A moment hierarchy for spins 1 on a nonagonal prism

All 18 sites have spin s = 1. H = Σ J Sᵢ·Sⱼ over 27 bonds:
J = 3 on 1–10, 2–11, 3–12, 4–13, 5–14, 6–15, 7–16, 8–17, 9–18
J = 2 on the path 1–2–…–9, the path 10–11–…–18, 1–9, 10–18
It has 3.9×10⁸ states and 36 site symmetries. Enclose its ground-state energy E₀.

Bounds are rounded outwards (lower ones down, upper ones up), and μ is rounded up. Gaps and percentages come from the printed bounds.

Luttinger–Tisza. The matrix J has det(x − J) = (x + 5)²(x − 1)³(x − 7)(x³ − 9x² + 15x + 17)²(x³ + 9x² + 15x − 1)². Its lowest eigenvalue is about −6.7588 (2-fold), so J + μ ⪰ 0 for μ = 6.759. Then H + ½Σ μSᵢ² is a sum of squares, and E₀ ≥ −½Σ μ s(s+1) = −½(18×6.759×2) ≥ −121.662. With s² instead, unentangled states have ⟨H⟩ ≥ −60.831.

Or split H into solvable pieces and their symmetry images, and add up the minima. S(A) sums the spins on the sites A:
  0.5 S₁·S(2,9,10) ≥ −0.5×1×(3 + 1) = −2 [18 images]
  S(1,11)·S(2,10) ≥ −2×(2 + 1) = −6 [9 images]
Pairs in several pieces get their full J: 1 + 2×0.5 = 2 on 1–2; 2×1 + 2×0.5 = 3 on 1–10 (and pairs equivalent by symmetry). So E₀ ≥ −18×2 − 9×6 = −90. Luttinger–Tisza's optimum would make S(1,11)·S(2,10) ≈ −7.8, below its minimum.

Singlets on 1–10, 2–11, 3–12, 4–13, 5–14, 6–15, 7–16, 8–17, 9–18 give E₀ ≤ −9×6 = −54.

Matrix-product states of spin 0 keeping 10, 30, 100 and 300 multiplets (6 s) certify E₀ ≤ −79.392, −79.619, −79.628 and −79.628. From below, minimize ⟨H⟩ over moments that obey ⟨O†O⟩ ≥ 0 for O in a growing span of operators, and two commutator conditions that any ground state meets. Quadratics are Sᵢ·Sⱼ, Sᵢ×Sⱼ and the symmetric traceless tensors SᵢᵃSⱼᵇ (also with i = j). Gaps are relative to the best trial energy, −79.628:
  the identity and the 18 spins, which is Luttinger–Tisza with the best μ (9 moments, <0.1 s): E₀ ≥ −121.658, gap 53%
  + quadratics on the 27 bonds (77 moments, <0.1 s): E₀ ≥ −81.560, gap 2.4%
  + quadratics on 63 pairs within distance 2 (210 moments, 0.1 s): E₀ ≥ −80.975, gap 1.7%
  + quadratics on all 153 pairs (398 moments, 0.6 s): E₀ ≥ −80.742, gap 1.4%
  + ⟨[H, Sᵢ·Sⱼ×Sₖ]⟩ = 0 (398 moments, 0.5 s): E₀ ≥ −80.690, gap 1.3%
  + ⟨[O†, [H, O]]⟩ ≥ 0 (398 moments, 1 s): E₀ ≥ −80.463, gap 1.0%
  + Sᵢ(Sⱼ·Sₖ) and Sᵢ·Sⱼ×Sₖ on connected sites (1137 moments, 3 s): E₀ ≥ −79.877, gap 0.31%
So −4.4377 ≤ E₀/18 ≤ −4.4237. Entanglement gains at least −60.831 + 79.628 = 18.797, and the enclosure's width, 0.249, is 1.3% of that.

The quadratics gain 40.916 in reaching −80.742. That bound falls to −83.401 (6% of the gain lost) without Sᵢ·Sⱼ, falls to −96.189 (38% of the gain lost) without Sᵢ×Sⱼ and falls to −80.749 (under 1% of the gain lost) without the tensors.

Uncertified mean ⟨Sᵢ·Sⱼ⟩ in the last relaxation (trial state in brackets), for 135 of the 153 pairs:
  distance 1: −1.098 (−1.088) on 18 pairs like 1–2, −1.494 (−1.499) on 9 pairs like 1–10
  distance 2: 0.591 (0.575) on 18 pairs like 1–3, 0.866 (0.859) on 18 pairs like 1–11
  distance 3: −0.346 (−0.331) on 18 pairs like 1–4, −0.600 (−0.585) on 18 pairs like 1–12
  distance 4: 0.110 (0.105) on 18 pairs like 1–5
  distance 5: −0.113 (−0.107) on 18 pairs like 1–14
The pieces' gap of 13% arises as the trial state's unrounded correlations give 0.5 S₁·S(2,9,10) ≈ −1.84 against −2 and S(1,11)·S(2,10) ≈ −5.17 against −6.

With ⟨H⟩ at most the trial energy, quadratics and commutators certify that in any ground state ⟨Sᵢ·Sⱼ⟩, averaged over the 18 pairs like 1–2, is in [−1.152, −1.038], below the unentangled limit −1. Likewise S(S+1) ≤ 2.2, so the total spin is at most 1.